Exact dimer ground states of a spin-½ chain with two dimers per cell

Each cell n ∈ ℤ has spins aₙ, bₙ, cₙ and dₙ of length ½ (ħ = 1), in that order. With Tₙ = aₙ + bₙ and Uₙ = cₙ + dₙ,

H = D + λV, D = Σₙ [0.5 Tₙ² + Uₙ²], V = Σₙ [aₙ·Uₙ + aₙ₊₁·Uₙ].

Singlets on these dimers have energy 0. Bracket the range −λ₋ ≤ λ ≤ λ₊ in which no state is lower.

Bounds are rounded outwards (lower ones down, upper ones up). Percentages come from the printed bounds.

If C is a spin, or a sum of spins, outside a dimer of total spin T, and has length at most ℓ, then −r T²/2 ≤ C·T ≤ ℓ T²/2, with r = 1 for ℓ = ½ and ℓ + 1 otherwise, the triplet being the worst case. H ≥ 0 as long as each dimer's term in D pays for its terms in λV.

For λ > 0, the terms of V, grouped by dimer, obey (aₙ + aₙ₊₁)·Uₙ ≥ −2 Uₙ²/2, so λ₊ ≥ 1. H is also the sum of the translates of

0.5 T₂² + 0.5 U₁² + 0.5 U₂² + λ[a₂·U₂ + a₂·U₁],

which on c₁…d₂ first turns negative at |λ| = 2.0000 for total spin 0, 1.5616 for 1 and 1.6943 for 2 (and no sooner for any other), so λ₊ ≥ 1.561.

Any state with ⟨λV⟩ < 0 wins once |λ| > ⟨D⟩/|⟨V⟩|. Trial states that gained little or nothing are left out. As a product state that repeats every two cells, couple a₁ with c₁ to a singlet, so that ⟨a₁·c₁⟩ = −3/4; likewise d₁ with a₂; likewise c₂ with d₂; point b₁, b₂ up. Per cell this has ⟨D⟩ = 3/2 and ⟨V⟩ = −3/4, so λ₊ ≤ 2. The best state of a finite run, with singlets elsewhere, gives λ₊ ≤ 1.6104 on a₁…b₂ (total spin 1). Sharing each term among its copies in a cluster, equally or optimally, gives these lower bounds on λ₊:

best cluster tried of each length | equal shares | optimized | short of 1.6104 by | time
a₁…a₂ | 1.299 | 1.299 | 19% | 0.02 s
c₁…d₂ | 1.561 | 1.561 | 3.1% | 0.02 s
c₁…a₃ | 1.029 | 1.568 | 2.6% | 0.03 s
a₁…d₂ | 1.059 | 1.568 | 2.6% | 0.06 s
a₁…a₃ | 1.299 | 1.574 | 2.3% | 0.1 s
c₁…d₃ | 1.232 | 1.586 | 1.5% | 0.2 s
c₁…a₄ | 1.141 | 1.590 | 1.3% | 0.7 s
a₁…d₃ | 1.282 | 1.590 | 1.3% | 4 s

So 1.59 ≤ λ₊ ≤ 1.6104. The lower bound comes from the row c₁…a₄, and the upper from the finite run a₁…b₂, by separate certificates that are not printed.

For λ < 0, the terms of −V, grouped by dimer, obey −(aₙ + aₙ₊₁)·Uₙ ≥ −Uₙ²/2, so λ₋ ≥ 2. H is also the sum of the translates of

0.5 T₂² + 0.5 U₁² + 0.5 U₂² + λ[a₂·U₂ + a₂·U₁],

which on c₁…d₂ first turns negative at |λ| = 2.5616 for total spin 1, 2.3609 for 2 and 3.0000 for 3 (and no sooner for any other), so λ₋ ≥ 2.36.

As a product state that repeats every cell, point a₁, c₁, d₁ up and b₁ down. Per cell this has ⟨D⟩ = 5/2 and ⟨V⟩ = 1, so λ₋ ≤ 5/2. Matrix-product states of bond dimension χ give λ₋ ≤ 2.35522/0.98227 ≤ 2.3978 (χ = 4) and 2.33596/0.97553 ≤ 2.3946 (χ = 8). Clusters give these lower bounds on λ₋:

best cluster tried of each length | equal shares | optimized | short of 2.3946 by | time
a₁…a₂ | 2.300 | 2.300 | 4.0% | 0.02 s
c₁…d₂ | 2.360 | 2.360 | 1.4% | 0.02 s
c₁…a₃ | 1.699 | 2.363 | 1.3% | 0.03 s
a₁…d₂ | 1.7239 | 2.368 | 1.1% | 0.06 s
a₁…a₃ | 2.300 | 2.370 | 1.0% | 0.09 s
c₁…d₃ | 1.890 | 2.379 | 0.65% | 0.2 s
c₁…a₄ | 1.943 | 2.380 | 0.61% | 0.7 s
a₁…d₃ | 2.002 | 2.382 | 0.53% | 4 s

So 2.382 ≤ λ₋ ≤ 2.3946. The lower bound comes from the row a₁…d₃, and the upper from the state with χ = 8, by separate certificates that are not printed.